The mixture A₅B₂C₂ in a one-dimensional trap, with contact forces

Five bosons A of mass 2, two bosons B of mass 3 and two bosons C of mass 4 move in ℝ, each with p²/2m + ½mx² (ħ = ω = 1). A pair at distance r has V = −0.25δ(r) for AA, V = 0.25δ(r) for AB, V = −0.75δ(r) for AC, V = 0.5δ(r) for BB, V = −0.75δ(r) for BC and V = −0.25δ(r) for CC. E is the ground-state energy.

Bounds, including those on the pairs' levels, are rounded outwards (lower ones down, upper ones up). The gap and percentages come from the printed numbers.

The total mass is 10 + 6 + 8 = 24. Post's identity makes H − 1/2 a sum of pair terms ½wp² + ½kr² + V, with k = mm′/24 and w = (m + m′)²/(24mm′). For gδ(r) the lowest level is η√(wk), where 2Γ(¾ − η/2)/Γ(¼ − η/2) = −γ and γ = g/(w³k)^¼.
pair | number | k | w | √(wk) | γ | η | level ≥
AA | 10 | 1/6 | 1/6 | 0.1667 | −1.500 | −1.0327 | −0.1722
AB | 10 | 1/4 | 25/144 | 0.2083 | 1.3145 | 0.9670 | 0.2014
AC | 10 | 1/3 | 3/16 | 0.2500 | −3.4641 | −5.9794 | −1.4949
BB | 1 | 3/8 | 1/6 | 0.2500 | 2.4495 | 1.1381 | 0.2845
BC | 4 | 1/2 | 49/288 | 0.29167 | −3.3667903 | −5.64587 | −1.6468
CC | 1 | 2/3 | 1/6 | 0.3333 | −1.0607 | −0.4153 | −0.1385
So E ≥ 0.5 − 10 × 0.1722 + 10 × 0.2014 − 10 × 1.4949 + 0.2845 − 4 × 1.6468 − 0.1385 = −20.5982.

The internal kinetic energy of A₅, B₂ and C₂ can be reshared, since any normalized mix of pᵢ − P/N, pⱼ − P′/N′ and two species' relative momentum is conjugate to r, with P and P′ their total momenta. A share s from N bosons of total mass M gives like pairs w = 4s/M, and n unlike pairs √w = Σ√(s(N − 1)²/Mn) + √((M + M′)²/24MM′n). A gives 0.307 (was 5/12) to AA, 0.012 (was 1/4) to AB and 0.681 (was 1/3) to AC; B gives 0.026 (was 5/12) to AB, 0.029 (was 1/4) to BB and 0.945 (was 1/3) to BC; C gives 0.526 (was 5/12) to AC, 0.32 (was 1/4) to BC and 0.154 (was 1/3) to CC (0.22 s to optimize).
pair | w, rounded down | √(wk) | γ | η | level ≥
AA | 0.307 × 2/5 ≥ 0.12280 | 0.14306 | −1.88616 | −1.71503 | −0.2454
AB | [√(0.012 × 4/25) + √(0.026 × 1/60) + √(4/225)]² ≥ 0.039191 | 0.09898 | 4.014 | 1.2539 | 0.1241
AC | [√(0.681 × 4/25) + √(0.526 × 1/80) + √(27/1600)]² ≥ 0.29276 | 0.31239 | −2.4800348 | −3.03621 | −0.9485
BB | 0.029 × 2/3 ≥ 0.019333 | 0.08515 | 12.32 | 1.4115 | 0.1201
BC | [√(0.945 × 1/24) + √(0.32 × 1/32) + √(49/1152)]² ≥ 0.25469 | 0.35685 | −2.48777 | −3.05565 | −1.0905
CC | 0.154 × 1/2 ≥ 0.077000 | 0.22657 | −1.892757 | −1.72787 | −0.3915
Now E ≥ 0.5 − 10 × 0.2454 + 10 × 0.1241 − 10 × 0.9485 + 0.1201 − 4 × 1.0905 − 0.3915 = −14.8314.

From above take exp(−½Σar²), with a = 0.81 for AA, 0.18 for AB, 2.4 for AC, 0.0014 for BB, 1.4 for BC and 2.9 for CC. A pair has ⟨r²⟩ = (1/2)R and ⟨δ⟩ = 1/√(πR), where R is its resistance in a network of conductances a. Modes within A have stiffness 5 × 0.81 + 2 × 0.18 + 2 × 2.4 = 9.21, within B have stiffness 5 × 0.18 + 2 × 0.0014 + 2 × 1.4 = 3.7028 and within C have stiffness 5 × 2.4 + 2 × 1.4 + 2 × 2.9 = 20.6. Energies are rounded up.
pair | R | (1/4)a(1/m + 1/m′) | (1/4)kR | ⟨V⟩ | all such pairs
AA | 2/9.21 ≈ 0.2172 | 0.2025 | 0.0091 | −0.3026 | −0.9100
AB | (4/5)/9.21 + (1/2)/3.7028 + 1/6.341 ≈ 0.3796 | 0.0375 | 0.0238 | 0.2290 | 2.9030
AC | (4/5)/9.21 + (1/2)/20.6 + 1/25.362 ≈ 0.15056 | 0.4500 | 0.0126 | −1.0905 | −6.2790
BB | 2/3.7028 ≈ 0.5401 | 0.0003 | 0.0507 | 0.3839 | 0.4349
BC | (1/2)/3.7028 + (1/2)/20.6 + 1/7.274 ≈ 0.2968 | 0.2042 | 0.0371 | −0.7767 | −2.1416
CC | 2/20.6 ≈ 0.09709 | 0.3625 | 0.0162 | −0.4526 | −0.0739
With the centre of mass, E ≤ −5.5666.

So −14.8314 ≤ E ≤ −5.5666. The gap 9.2648 is 46% of the trial state's Σ|⟨V⟩| = 20.2, and resharing closed 38% of Post's. Gaussians of the unrounded widths overshoot the reshared levels by totals of 0.9327 for AA, 1.5451 for AB, 3.5671 for AC, 0.3235 for BB, 2.2618 for BC and 0.1534 for CC, leaving 0.4812 for the trial state's extra kinetic energy and rounding. Attraction wins, as E is below the free 4.5. Without the trap this state has internal energy −6.736 or less, so some of the atoms bind by themselves.

Changing only AB gives:
V for AB | A's share to AB | Post | reshared | upper
−0.25δ(r) | 0.119 | −24.181 | −20.235 | −11.722
0.125δ(r) | 0.007 | −20.967 | −14.988 | −6.828
0.5δ(r) | 0.017 | −20.205 | −14.714 | −3.661